A lower bound worked in full for formylphosphaethyne (PCCHO) with C1–C2 at 1.7 Å, (4e, 4o)

The model geometry is planar Cs, with these bond lengths in Å: C1–P 1.55; C1–C2 1.45; C2–O 1.20; C2–H 1.11. Angles: P–C1–C2 180°, O–C2–C1 124°, H–C2–C1 114°. From there C1–C2 is set to 1.7 Å, the pieces moving rigidly. H is the Coulomb Hamiltonian of 4 electrons in the 4 natural orbitals of a ¹A′ CASSCF/def2-SVP solution, with 16 inner orbitals (14 a′, 2 a″) kept full.

Orbitals (Cs labels; main atomic weights):
1 (a′): σ(C1–C2); C1 2p 38%, C2 2p 31%
2 (a″): π(C2–O); O 2p 62%, C2 2p 37%
3 (a″): π*(C2–O); C2 2p 59%, O 2p 37%
4 (a′): σ*(C1–C2); C2 2p 31%, C1 2p 24%, C2 2s 19%

With E_pq = Σ_σ a†_pσ a_qσ, and leaving out the constant energy of the nuclei and inner orbitals, H = Σ h_pq E_pq + ½ Σ (pq|rs)(E_pq E_rs − δ_qr E_ps). The integrals below, rounded to whole millihartrees (mEh), define this finite model, whose lower bounds say nothing about the continuum. Those not related to them by permutation symmetry are zero.
h₁₁ = −1985, h₂₂ = −1796, h₃₃ = −1460, h₄₄ = −1352, h₁₄ = 145, h₂₃ = 27
(11|11) = 635, (22|22) = 576, (33|33) = 580, (44|44) = 671, (11|22) = 335, (11|33) = 379, (11|44) = 629, (22|33) = 558, (22|44) = 370, (33|44) = 423
(12|12) = 9, (13|13) = 18, (14|14) = 170, (23|23) = 180, (24|24) = 10, (34|34) = 22
(11|14) = 10, (11|23) = −76, (12|13) = −12, (12|24) = −9, (12|34) = 12, (13|24) = 12, (13|34) = −19, (14|22) = −84, (14|23) = 29, (14|33) = −102, (14|44) = −22, (22|23) = 101, (23|33) = 59, (23|44) = −84, (24|34) = −14

Enclose its lowest singlet energy E by a trial state and a certificate short enough to check.

Energy bounds are rounded outwards (lower ones down, upper ones up), and floors on eigenvalues and the certificate's constant are rounded down. Gaps come from the printed energies.

The determinant Φ with occupations |2200⟩ has E₀ = 2h₁₁ + 2h₂₂ + (11|11) + (22|22) + 4(11|22) − 2(12|12) = −5029. These orthogonal functions have its spin:
E₃₂²Φ/2, with coupling to Φ (23|23) = 180, lies −2h₂₂ + 2h₃₃ − (22|22) + (33|33) − 4(11|22) + 4(11|33) + 2(12|12) − 2(13|13) = 834 above it
E₄₁²Φ/2, with coupling to Φ (14|14) = 170, lies −2h₁₁ + 2h₄₄ − (11|11) + (44|44) − 4(11|22) + 4(22|44) + 2(12|12) − 2(24|24) = 1440 above it
E₃₁²E₄₂²Φ/4, with coupling to Φ 0
On Φ and these, H − E₀ has the lower triangle [0; 180, 834; 170, 0, 1440; 0, 170, 180, 2304]. The coefficients 1, −0.21, −0.12, 0.02 give E ≤ −5029 − 60.255/1.0589 ≤ −5085.90. Full CI, which is numerically exact, gives E ≤ −5087.653, so the correlation energy E₀ − E is 58.653 mEh.

On 4 electrons, H is a sum over pairs of K = (h + h′)/3 + v, where h and h′ act on the pair's two electrons and v is their repulsion. A singlet has on average 3 singlet and 3 triplet pairs. Each costs at least K's lowest eigenvalue for its spin (the D condition). The normalized pair 11 has 2×(−1985)/3 + 635 = −688.3, and 12 has (−1985 − 1796)/3 + 335 ± 9. Here are K's blocks, as rounded lower triangles, each with a floor on its eigenvalues that was proved by exact elimination.
Singlet 11, 14, 22, 23, 33, 44: [−688.3; 82.5, −313.3; 9.0, −12.7, −621.3; −17.0, 24.0, 155.6, −347.3; 18.0, −26.9, 180.0, 96.2, −393.3; 170.0, 37.2, 10.0, −19.8, 22.0, −230.3] ≥ −757.9
Singlet 12, 13, 24, 34: [−916.3; −79.0, −751.3; −44.7, 41.0, −669.3; 41.0, −72.7, −89.0, −492.3] ≥ −950.7
Triplet 12, 13, 24, 34: [−934.3; −55.0, −787.3; 26.7, −17.0, −689.3; −17.0, 34.7, −61.0, −536.3] ≥ −954.2
Triplet 14: at least −653.4
Triplet 23: at least −707.4
So E ≥ −3×950.7 − 3×954.2 = −5714.7, a gap of 1069% of the correlation energy.

Holes give the Q condition. The full shell has the Fock elements F₁₁ = −1985 + 635 + 2×335 − 9 + 2×379 − 18 + 2×629 − 170 = 1139, F₂₂ = −1796 + 576 + 2×335 − 9 + 2×558 − 180 + 2×370 − 10 = 1107, F₃₃ = −1460 + 580 + 2×379 − 18 + 2×558 − 180 + 2×423 − 22 = 1620, F₄₄ = −1352 + 671 + 2×629 − 170 + 2×370 − 10 + 2×423 − 22 = 1961, F₁₄ = −211 and F₂₃ = −107, and the energy tr(h + F) = −766. Its 4 holes have −F for h and the same repulsion, and form 3 singlet and 3 triplet pairs.
Singlet 11, 14, 22, 23, 33, 44: [−124.3; 113.6, −234.3; 9.0, −12.7, −162.0; −17.0, 24.0, 193.3, −171.0; 18.0, −26.9, 180.0, 133.9, −500.0; 170.0, 68.4, 10.0, −19.8, 22.0, −636.3] ≥ −694.0
Singlet 12, 13, 24, 34: [−404.7; −52.3, −522.7; −22.7, 41.0, −642.7; 41.0, −50.7, −62.3, −748.7] ≥ −782.5
Triplet 12, 13, 24, 34: [−422.7; −28.3, −558.7; 4.7, −17.0, −662.7; −17.0, 12.7, −34.3, −792.7] ≥ −802.1
Triplet 14: at least −574.4
Triplet 23: −531.0
So E ≥ −766 − 3×782.5 − 3×802.1 = −5519.8, a gap of 737%.

Subtracting squares first does better. Let γ_pq = ⟨E_pq⟩ and Γ_pq,rs = Σ_στ ⟨a†_pσ a†_qτ a_sτ a_rσ⟩ = Γ_qp,sr = Γ_rs,pq in a real state, so that ⟨H⟩ = Σ h_pq γ_pq + ½ Σ (pr|qs) Γ_pq,rs. ‖B‖² is ⟨B†B⟩ summed over any spin components, P†_pq = a†_p↑a†_q↓ + a†_q↑a†_p↓ (one term if p = q), and σ_pq = a†_p σ a_q with Pauli's matrices.
s₁ = ‖P†₂₂ + 0.32P†₂₃ + 0.21P†₃₃‖² = 1.2489 − 1.1024γ₂₂ − 0.1465γ₃₃ − 0.7744γ₂₃ + 0.5Γ₂₂,₂₂ + 0.1024Γ₂₃,₂₃ + 0.1024Γ₂₃,₃₂ + 0.02205Γ₃₃,₃₃ + 0.64Γ₂₂,₂₃ + 0.21Γ₂₂,₃₃ + 0.1344Γ₂₃,₃₃
s₂ = ‖P†₁₁ + 0.61P†₁₄ + 0.11P†₄₄‖² = 1.7563 − 1.3721γ₁₁ − 0.3842γ₄₄ − 1.3542γ₁₄ + 0.5Γ₁₁,₁₁ + 0.3721Γ₁₄,₁₄ + 0.3721Γ₁₄,₄₁ + 0.00605Γ₄₄,₄₄ + 1.22Γ₁₁,₁₄ + 0.11Γ₁₁,₄₄ + 0.1342Γ₁₄,₄₄
s₃ = ‖σ₂₂ + 0.22σ₁₄‖² = 3γ₂₂ + 0.1452γ₄₄ − 0.0968Γ₁₄,₁₄ − 0.0484Γ₁₄,₄₁ − 3Γ₂₂,₂₂ − 0.88Γ₁₂,₂₄ − 0.44Γ₁₂,₄₂
s₄ = ‖E₁₄ + 0.12E₄₁ + 0.09E₂₃ + 0.08E₃₂‖² = 0.0144γ₁₁ + 0.0064γ₂₂ + 0.0081γ₃₃ + γ₄₄ + 1.0144Γ₁₄,₄₁ + 0.0145Γ₂₃,₃₂ + 0.24Γ₁₁,₄₄ + 0.1816Γ₁₂,₄₃ + 0.1992Γ₁₃,₄₂ + 0.0144Γ₂₂,₃₃
s₅ = ‖σ₁₄ − 0.12σ₄₁ − 0.04σ₃₂‖² = 0.0432γ₁₁ + 0.0048γ₂₂ + 3γ₄₄ − 2.0288Γ₁₄,₁₄ − 1.0144Γ₁₄,₄₁ − 0.0032Γ₂₃,₂₃ − 0.0016Γ₂₃,₃₂ + 0.72Γ₁₁,₄₄ + 0.16Γ₁₂,₃₄ + 0.08Γ₁₂,₄₃ − 0.0192Γ₁₃,₂₄ − 0.0096Γ₁₃,₄₂
s₆ = ‖E₁₂ − 0.89E₁₃ + 0.26E₄₃‖² = γ₂₂ + 0.8597γ₃₃ − 1.78γ₂₃ + Γ₁₂,₂₁ + 0.7921Γ₁₃,₃₁ + 0.0676Γ₃₄,₄₃ − 1.78Γ₁₂,₃₁ + 0.52Γ₁₃,₂₄ − 0.4628Γ₁₃,₃₄
s₇ = ‖P†₂₂ + 0.22P†₃₃ + 0.2P†₁₁‖² = 1.0884 − 0.04γ₁₁ − γ₂₂ − 0.0484γ₃₃ + 0.02Γ₁₁,₁₁ + 0.5Γ₂₂,₂₂ + 0.0242Γ₃₃,₃₃ + 0.2Γ₁₁,₂₂ + 0.044Γ₁₁,₃₃ + 0.22Γ₂₂,₃₃
s₈ = ‖E₁₃ + 0.75E₁₂ + 0.55E₄₃‖² = 0.5625γ₂₂ + 1.3025γ₃₃ + 1.5γ₂₃ + 0.5625Γ₁₂,₂₁ + Γ₁₃,₃₁ + 0.3025Γ₃₄,₄₃ + 1.5Γ₁₂,₃₁ + 0.825Γ₁₃,₂₄ + 1.1Γ₁₃,₃₄

In ⟨H⟩ − 478.1s₁ − 136.5s₂ − 18s₃ − 233s₄ − 106.4s₅ − 13s₆ − 24s₇ − 2s₈, these coefficients change:
constant: −1.2489×478.1 − 1.7563×136.5 − 1.0884×24 ≥ −862.96
γ₁₁: −1985 + 1.3721×136.5 − 0.0144×233 − 0.0432×106.4 + 0.04×24 ≈ −1804.7
γ₂₂: −1796 + 1.1024×478.1 − 3×18 − 0.0064×233 − 0.0048×106.4 − 13 + 24 − 0.5625×2 ≈ −1315.07
γ₃₃: −1460 + 0.1465×478.1 − 0.0081×233 − 0.8597×13 + 0.0484×24 − 1.3025×2 ≈ −1404.47
γ₄₄: −1352 + 0.3842×136.5 − 0.1452×18 − 233 − 3×106.4 ≈ −1854.37
γ₁₄: 290 + 1.3542×136.5 ≈ 474.85
γ₂₃: 54 + 0.7744×478.1 + 1.78×13 − 1.5×2 ≈ 444.38
Γ₁₁,₁₁: 317.5 − 0.5×136.5 − 0.02×24 = 248.77
Γ₁₂,₂₁: 9 − 13 − 0.5625×2 ≈ −5.13
Γ₁₃,₃₁: 18 − 0.7921×13 − 2 ≈ 5.7
Γ₁₄,₁₄: 629 − 0.3721×136.5 + 0.0968×18 + 2.0288×106.4 ≈ 795.82
Γ₁₄,₄₁: 170 − 0.3721×136.5 + 0.0484×18 − 1.0144×233 + 1.0144×106.4 ≈ −8.34
Γ₂₂,₂₂: 288 − 0.5×478.1 + 3×18 − 0.5×24 = 90.95
Γ₂₃,₂₃: 558 − 0.1024×478.1 + 0.0032×106.4 ≈ 509.38
Γ₂₃,₃₂: 180 − 0.1024×478.1 − 0.0145×233 + 0.0016×106.4 ≈ 127.83
Γ₃₃,₃₃: 290 − 0.02205×478.1 − 0.0242×24 ≈ 278.88
Γ₃₄,₄₃: 22 − 0.0676×13 − 0.3025×2 ≈ 20.52
Γ₄₄,₄₄: 335.5 − 0.00605×136.5 ≈ 334.67
Γ₁₁,₁₄: 20 − 1.22×136.5 = −146.53
Γ₁₁,₂₂: 9 − 0.2×24 = 4.2
Γ₁₁,₃₃: 18 − 0.044×24 ≈ 16.94
Γ₁₁,₄₄: 170 − 0.11×136.5 − 0.24×233 − 0.72×106.4 ≈ 22.46
Γ₁₂,₂₄: −18 + 0.88×18 = −2.16
Γ₁₂,₃₁: −24 + 1.78×13 − 1.5×2 = −3.86
Γ₁₂,₃₄: 24 − 0.16×106.4 ≈ 6.98
Γ₁₂,₄₂: −168 + 0.44×18 = −160.08
Γ₁₂,₄₃: 58 − 0.1816×233 − 0.08×106.4 ≈ 7.18
Γ₁₃,₂₄: 24 + 0.0192×106.4 − 0.52×13 − 0.825×2 ≈ 17.63
Γ₁₃,₃₄: −38 + 0.4628×13 − 1.1×2 ≈ −34.18
Γ₁₃,₄₂: 58 − 0.1992×233 + 0.0096×106.4 ≈ 12.61
Γ₁₄,₄₄: −44 − 0.1342×136.5 ≈ −62.32
Γ₂₂,₂₃: 202 − 0.64×478.1 ≈ −103.98
Γ₂₂,₃₃: 180 − 0.21×478.1 − 0.0144×233 − 0.22×24 ≈ 70.96
Γ₂₃,₃₃: 118 − 0.1344×478.1 ≈ 53.74
Sharing each, unrounded, among its equal moments gives new integrals, and a new K.
Singlet 11, 14, 22, 23, 33, 44: [−705.59; 8.31, −432.22; 4.20, −12.73, −694.81; −16.97, 24.00, 31.21, −269.29; 16.94, −26.87, 70.96, 142.74, −378.56; 22.46, 67.86, 10.00, −19.80, 22.00, −566.90] ≥ −710.74
Singlet 12, 13, 24, 34: [−710.05; −3.87, −685.02; −1.98, 15.12, −676.48; 7.08, −39.95, −23.94, −642.76] ≥ −710.83
Triplet 12, 13, 24, 34: [−699.80; −0.01, −696.42; −0.18, 2.51, −696.48; −0.10, 5.77, 4.06, −683.79] ≥ −699.83
Triplet 14: at least −415.54
Triplet 23: at least −524.97
So E ≥ −862.96 − 3×710.83 − 3×699.83 = −5094.94, a gap of 12%, and with the short trial state −5094.94 ≤ E ≤ −5085.90.

What each square buys, with the weights optimized afresh each time:
square | E ≥ with those up to it | E ≥ with all but it
s₁ | −5193.6 | −5376
s₂ | −5154.7 | −5180.8
s₃ | −5150.9 | −5153.3
s₄ | −5131.7 | −5120.3
s₅ | −5118.0 | −5109.3
s₆ | −5104.0 | −5111.3
s₇ | −5095.7 | −5104.0
s₈ | −5094.4 | −5095.7

A semidefinite program over all squares of aa, a†a† and a†a (DQG) certifies −5089.333 (a gap of 2.9%, in 0.03 s). Adding T1 and T2′, the sums of two squares of cubic operators whose three-electron terms cancel, gives −5087.660 (a gap of 0.012%, in 0.08 s).